BH₄⁸⁺ as a bow tie: a lower bound from the local energy of a combination of Slater functions

An electron moves around these fixed nuclei, with positions (x, y, z) in bohr:
  1: charge 5 at (0, 0, 0)
  2: charge 1 at (0.435, 0.2, 0)
  3: charge 1 at (0.435, −0.2, 0)
  4: charge 1 at (−0.435, 0.2, 0)
  5: charge 1 at (−0.435, −0.2, 0)
E is the ground-state energy. In atomic units, without the constant repulsion between the nuclei, H = −∇²/2 + V, where V is the sum over the nuclei of −(charge)/(distance from the nucleus). Write Δ for ∇².
A variational calculation with many Gaussians gives E ≈ −20.717 (computed). The task is to prove a lower bound without a basis set.

Terms that are alike share a coefficient, and are written as sums:
  Σ is over all the nuclei
  Σ_A is over nucleus 1
  Σ_B is over nuclei 2, 3, 4 and 5
  Σ_K is over the pairs (2, 3) and (4, 5), 0.40 apart
  Σ_L is over the pairs (1, 2), (1, 3), (1, 4) and (1, 5), 0.48 apart
  Σ_T is over the triples (1, 2, 3) and (1, 4, 5)
Inside a sum, a, b and d are the electron's distances from the first, second and third nucleus. So |∇a| = 1 and Δa = 2/a, and c = ∇a·∇b is the cosine of the angle between the directions to the two nuclei. Also r² = x² + y² + z².

For a positive function P, which may have cusps but no kink across a surface, the local energy of φ = P is
  W = Hφ/φ = V − ΔP/(2P).
For any state ψ, integration by parts gives ⟨ψ|H − W|ψ⟩ = ∫|∇ψ − ψ∇φ/φ|²/2 ≥ 0, so E ≥ inf W (Barta's inequality). If P is a linear combination of fixed functions, W ≥ a given bound is one linear constraint on the coefficients for each point, so the best bound comes from linear programs, and needs no integrals. Only a few constraints are active. Adding a multiple of f to P changes W at the rate ((V − W)f − Δf/2)/P. The sum of these rates, weighted by the active constraints' Lagrange multipliers, is the rate at which the best bound starts to change, so it gives the coefficient's sign. The exception is an f that outgrows P far away, as a negative coefficient would then make P negative. Limits are for ε → 0⁺. Where W diverges, the constraint is that its leading coefficient is not negative, and the rates are those of that coefficient. The rates use the printed coefficients. Multipliers and optimized values are only computed. The multipliers add up to 1, apart from those where W diverges, and negligible ones are left out. “Proved” means that P > 0 and W ≥ the bound were verified for all configurations by interval arithmetic on boxes, with 1/r as a coordinate far away, and with each pole bounded through its coefficient. Proved bounds are rounded down, and the gaps and their percentages come from the bounds and E as printed.

Far away, W tends to −k²/2 if P falls off as exp(−kr), so the bound can only approach E if k ≤ √(−2E) ≈ 6.44. Start with equal orbitals on all the nuclei, P = Σ(exp(−5.9a)). At a nucleus, W has a pole with coefficient 5.9/P minus the charge. For one nucleus of each kind:
  nucleus 1: P ≈ 1.237, coefficient −0.230
  nucleus 2: P ≈ 1.163, coefficient 4.073
A negative pole leaves W unbounded below, so this gives no bound.

Each new term comes from a scan of simple ones, with exponents and constants sized from the variational calculation. Every candidate in turn is added, with all the coefficients roughly optimized, and is set aside if that fails or makes them very large. One of the rest is picked by how close its bound comes to the computed E, with a penalty for a long formula. The other candidates shown are sampled afterwards, favouring those that gain, but leaving out any that beat it or nearly tie. Pairs of the candidates shown are tried too, though some may be skipped. A pair is kept only if it looks clearly better than those tried that include the term picked and have no tiny coefficient. The search also tries dropping a term that it added earlier. These tries are reported only when they are adopted.

Round 1. About 80 candidates are tried for a term βf, including these:
  f = Σ_B(exp(−5.9a)), Δf = Σ_B((34.81 − 11.8/a) exp(−5.9a)).
  f = Σ_A(exp(−5.9a)/(1 + a)), Δf = Σ_A((−11.8/(a(1 + a)) + 34.81/(1 + a) − 2/(a(1 + a)²) + 11.8/(1 + a)² + 2/(1 + a)³) exp(−5.9a)).
  f = Σ_L((b − a) exp(−5.9b)), Δf = Σ_L((−2/a + 2/b − 11.8(b − a)/b + 11.8(c − 1) + 34.81(b − a)) exp(−5.9b)).
  f = z² exp(−5.9√(0.05 + r²))/(0.05 + r²), Δf = (2/(0.05 + r²) − 41.3z²/((0.05 + r²)√(0.05 + r²)) − 14z²/(0.05 + r²)² + 34.81r²z²/(0.05 + r²)² + 29.5r²z²/((0.05 + r²)²√(0.05 + r²)) + 8r²z²/(0.05 + r²)³) exp(−5.9√(0.05 + r²)).
  f = Σ_L(exp(−2.95a − 2.95b)), Δf = Σ_L((−5.9/a − 5.9/b + 17.405(1 + c)) exp(−2.95a − 2.95b)).
  f = Σ_B(a² exp(−5.9a)), Δf = Σ_B((6 − 35.4a + 34.81a²) exp(−5.9a)). It outgrows P far away, so β ≥ 0.
With all the coefficients optimized again:
  f | best β | bound
  Σ_B(exp(−5.9a)) | −0.88 | −25
  Σ_A(exp(−5.9a)/(1 + a)) | 5.7 | −26
  Σ_L((b − a) exp(−5.9b)) | −0.87 | −34
  z² exp(−5.9√(0.05 + r²))/(0.05 + r²) | no bound
  Σ_L(exp(−2.95a − 2.95b)) | −0.14 | −32
  Σ_B(a² exp(−5.9a)) | no bound
Keep Σ_B(exp(−5.9a)), so that P = Σ(exp(−5.9a)) + β Σ_B(exp(−5.9a)).
With β = −0.9, E ≥ −24.6 is proved, which leaves a gap of 3.9 to the computed E.
At the optimum, the active constraint is:
  (1) (0.27, 0, 0), 0.26 from nuclei 2 and 3: multiplier 1

Round 2. About 80 candidates are tried for a term γf, including these:
  f = Σ_L((a − b) exp(−5.9a)), Δf = Σ_L((2/a − 11.8(a − b)/a − 2/b + 11.8(c − 1) + 34.81(a − b)) exp(−5.9a)).
  f = Σ_L(exp(−2.95a − 2.95b)).
  f = Σ_K(exp(−2.95a − 2.95b)/(a + b)), Δf = Σ_K((−5.9/(a(a + b)) − 5.9/(b(a + b)) + 17.405(1 + c)/(a + b) − 2/(a(a + b)²) − 2/(b(a + b)²) + 11.8(1 + c)/(a + b)² + 4(1 + c)/(a + b)³) exp(−2.95a − 2.95b)).
  f = Σ_K(exp(−5.9b)/(1 + a) + exp(−5.9a)/(1 + b)), Δf = Σ_K((−11.8/(a(1 + b)) + 34.81/(1 + b) − 2/(b(1 + b)²) + 11.8c/(1 + b)² + 2/(1 + b)³) exp(−5.9a) + (−11.8/(b(1 + a)) + 34.81/(1 + a) − 2/(a(1 + a)²) + 11.8c/(1 + a)² + 2/(1 + a)³) exp(−5.9b)).
  f = Σ_K((a² − b²) exp(−10a) + (b² − a²) exp(−10b)), Δf = Σ_K((−60a + 20b²/a + 100a² − 100b² + 40bc) exp(−10a) + (20a²/b − 60b − 100a² + 40ac + 100b²) exp(−10b)).
With all the coefficients optimized again:
  f | rate at (1) | best γ | bound
  Σ_L((a − b) exp(−5.9a)) | 13 | 0.15 | −22.4
  Σ_L(exp(−2.95a − 2.95b)) | 22 | 0.17 | −21.6
  Σ_K(exp(−2.95a − 2.95b)/(a + b)) | 18 | 0.040 | −24.1
  Σ_K(exp(−5.9b)/(1 + a) + exp(−5.9a)/(1 + b)) | 4.8 | 0.14 | −23.9
  Σ_K((a² − b²) exp(−10a) + (b² − a²) exp(−10b)) | 3.7 | 0.33 | −23.6
Keep Σ_L(exp(−2.95a − 2.95b)), so that P = Σ(exp(−5.9a)) + β Σ_B(exp(−5.9a)) + γ Σ_L(exp(−2.95a − 2.95b)).
With γ = 0.17 and β = −1, E ≥ −21.62 is proved, which leaves a gap of 0.90.

Round 3. So far k = 5.9. Try other values in P = Σ(exp(−ka)) + β Σ_B(exp(−ka)) + γ Σ_L(exp(−0.5ka − 0.5kb)), optimizing the coefficients for each:
  k = 4.6: −26.38
  k = 5.1: −23.08
  k = 5.6: −21.24
  k = 5.9: −21.61
  k = 6: −21.85
  k = 6.4: −22.86
Keep k = 5.6, so that P = Σ(exp(−5.6a)) + β Σ_B(exp(−5.6a)) + γ Σ_L(exp(−2.8a − 2.8b)).
With γ = 0.164 and β = −0.997, E ≥ −21.24 is proved, which leaves a gap of 0.52.
At the optimum, the active constraints are:
  (1) (0.14, 0, 0.14), 0.20 from nucleus 1: multiplier 1
  (2) (0.435 + ε, 0.2, 0), on nucleus 2: the coefficient of 1/ε in W, multiplier 0.31

Round 4. About 80 candidates are tried for a term δf, including these:
  f = Σ_B(a² exp(−10a)), Δf = Σ_B((6 − 60a + 100a²) exp(−10a)).
  f = exp(−10√(0.2 + r²)), Δf = (100r²/(0.2 + r²) + 10r²/((0.2 + r²)√(0.2 + r²)) − 30/√(0.2 + r²)) exp(−10√(0.2 + r²)).
  f = Σ_L(exp(−5a − 5b)), Δf = Σ_L((−10/a − 10/b + 50 + 50c) exp(−5a − 5b)).
  f = exp(−5.6√(0.05 + r²)), Δf = (31.36r²/(0.05 + r²) + 5.6r²/((0.05 + r²)√(0.05 + r²)) − 16.8/√(0.05 + r²)) exp(−5.6√(0.05 + r²)).
  f = Σ_K(exp(−5.6b)/(0.3 + a) + exp(−5.6a)/(0.3 + b)), Δf = Σ_K((−11.2/(a(0.3 + b)) + 31.36/(0.3 + b) − 2/(b(0.3 + b)²) + 11.2c/(0.3 + b)² + 2/(0.3 + b)³) exp(−5.6a) + (−11.2/(b(0.3 + a)) + 31.36/(0.3 + a) − 2/(a(0.3 + a)²) + 11.2c/(0.3 + a)² + 2/(0.3 + a)³) exp(−5.6b)).
  f = Σ_L(exp(−2.8a − 2.8b)/(a + b)), Δf = Σ_L((−5.6/(a(a + b)) − 5.6/(b(a + b)) + 15.68(1 + c)/(a + b) − 2/(a(a + b)²) − 2/(b(a + b)²) + 11.2(1 + c)/(a + b)² + 4(1 + c)/(a + b)³) exp(−2.8a − 2.8b)).
  f = Σ_K(exp(−2.8a − 2.8b)/(a + b)), Δf = Σ_K((−5.6/(a(a + b)) − 5.6/(b(a + b)) + 15.68(1 + c)/(a + b) − 2/(a(a + b)²) − 2/(b(a + b)²) + 11.2(1 + c)/(a + b)² + 4(1 + c)/(a + b)³) exp(−2.8a − 2.8b)).
With all the coefficients optimized again:
  f | rates at (1), (2) | weighted sum | best δ | bound
  Σ_B(a² exp(−10a)) | −0.15, −0.023 | −0.16 | −0.23 | −21.20
  exp(−10√(0.2 + r²)) | 0.15, −0.011 | 0.15 | 1.7 | −21.05
  Σ_L(exp(−5a − 5b)) | 0.19, 2.6 | 1.0 | 0.016 | −21.23
  exp(−5.6√(0.05 + r²)) | 2.1, −0.39 | 2.0 | 0.097 | −21.09
  Σ_K(exp(−5.6b)/(0.3 + a) + exp(−5.6a)/(0.3 + b)) | −16.0, 54.4 | 0.86 | no gain (meaning under about 1% of what is left to gain)
  Σ_L(exp(−2.8a − 2.8b)/(a + b)) | −1.3, 15 | 3.4 | no gain
  Σ_K(exp(−2.8a − 2.8b)/(a + b)) | −7.86, 25.8 | 0.14 | no gain
Keep exp(−10√(0.2 + r²)), so that P = Σ(exp(−5.6a)) + β Σ_B(exp(−5.6a)) + γ Σ_L(exp(−2.8a − 2.8b)) + δ exp(−10√(0.2 + r²)).
With δ = 1.7, γ = 0.165 and β = −0.996, E ≥ −21.06 is proved, which leaves a gap of 0.34.
At the optimum, the active constraints are:
  (1) (0, 0, 0.13), 0.13 from nucleus 1: multiplier 0.66
  (2) (0.39, 0, 0), 0.21 from nuclei 2 and 3: multiplier 0.34

Round 5. About 80 candidates are tried for a term ηf, including these:
  f = Σ_T((a + b + d) exp(−1.9a − 1.9b − 1.9d)).
  f = exp(−5.6√(0.2 + r²)), Δf = (31.36r²/(0.2 + r²) + 5.6r²/((0.2 + r²)√(0.2 + r²)) − 16.8/√(0.2 + r²)) exp(−5.6√(0.2 + r²)).
  f = exp(−5.6√(0.05 + r²)).
  f = z² exp(−10√(0.2 + r²)), Δf = (2 + 100r²z²/(0.2 + r²) + 10r²z²/((0.2 + r²)√(0.2 + r²)) − 70z²/√(0.2 + r²)) exp(−10√(0.2 + r²)).
With all the coefficients optimized again:
  f | rates at (1), (2) | weighted sum | best η | bound
  Σ_T((a + b + d) exp(−1.9a − 1.9b − 1.9d)) | −6.2, 3.0 | −3.1 | −0.037 | −20.95
  exp(−5.6√(0.2 + r²)) | −1.1, 0.27 | −0.63 | −0.26 | −20.90
  exp(−5.6√(0.05 + r²)) | 0.12, −0.71 | −0.16 | −0.27 | −21.00
  z² exp(−10√(0.2 + r²)) | −0.0037, −0.014 | −0.0072 | −6.0 | −21.01
Keep exp(−5.6√(0.2 + r²)), so that P = Σ(exp(−5.6a)) + β Σ_B(exp(−5.6a)) + γ Σ_L(exp(−2.8a − 2.8b)) + δ exp(−10√(0.2 + r²)) + η exp(−5.6√(0.2 + r²)).
With η = −0.26, δ = 3.3, γ = 0.186 and β = −0.998, E ≥ −20.901 is proved, which leaves a gap of 0.18.
At the optimum, the active constraints are:
  (1) (0.18, 0, 0.29), 0.34 from nucleus 1: multiplier 0.44
  (2) (0, 0, 0.116), 0.12 from nucleus 1: multiplier 0.38
  (3) (0.44, 0, 0), 0.20 from nuclei 2 and 3: multiplier 0.18

Round 6. About 70 candidates are tried for a term ζf, including these:
  f = Σ_L(exp(−10a − 10b)), Δf = Σ_L((−20/a − 20/b + 200 + 200c) exp(−10a − 10b)).
  f = Σ_L(exp(−2.8a − 2.8b)/(a + b)).
  f = Σ_L((a + b)² exp(−2.8a − 2.8b)), Δf = Σ_L((4(a + b)/a − 5.6(a + b)²/a + 4(a + b)/b − 5.6(a + b)²/b + 4(1 + c) − 22.4(1 + c)(a + b) + 15.68(1 + c)(a + b)²) exp(−2.8a − 2.8b)). It outgrows P far away, so ζ ≥ 0.
  f = Σ_B(a² exp(−10a)).
With all the coefficients optimized again:
  f | rates at (1), (2), (3) | weighted sum | best ζ | bound
  Σ_L(exp(−10a − 10b)) | −0.34, −0.64, −0.70 | −0.52 | −0.086 | −20.860
  Σ_L(exp(−2.8a − 2.8b)/(a + b)) | −9.7, −19, 20 | −7.9 | −0.0046 | −20.871
  Σ_L((a + b)² exp(−2.8a − 2.8b)) | 5.2, −12, 0.17 | −2.2 | no gain
  Σ_B(a² exp(−10a)) | −0.014, −0.33, 1.5 | 0.14 | 0.068 | −20.893
Keep Σ_L(exp(−10a − 10b)), so that P = Σ(exp(−5.6a)) + β Σ_B(exp(−5.6a)) + γ Σ_L(exp(−2.8a − 2.8b)) + δ exp(−10√(0.2 + r²)) + η exp(−5.6√(0.2 + r²)) + ζ Σ_L(exp(−10a − 10b)).
With ζ = −0.086, η = −0.25, δ = 3.3, γ = 0.1857 and β = −0.9978, E ≥ −20.864 is proved, which leaves a gap of 0.15.

So far, P = Σ(exp(−5.6a)) − 0.9978 Σ_B(exp(−5.6a)) + 0.1857 Σ_L(exp(−2.8a − 2.8b)) + 3.3 exp(−10√(0.2 + r²)) − 0.25 exp(−5.6√(0.2 + r²)) − 0.086 Σ_L(exp(−10a − 10b))
gives E ≥ −20.864. The gap is 0.71% of the binding energy, −E.

The search went further. Those steps are left out, as each gained little or was not proved, but they did lead to a better bound. The best one proved is E ≥ −20.85, which leaves a gap of 0.13, and comes from
  P = Σ(exp(−5.6a)) − 0.9979 Σ_B(exp(−5.6a)) + 0.1853 Σ_L(exp(−2.8a − 2.8b)) + 3.08 exp(−10√(0.2 + r²)) − 0.23 exp(−5.6√(0.2 + r²)) − 0.08 Σ_L(exp(−10a − 10b)) − 0.005 Σ_A(exp(−20a)).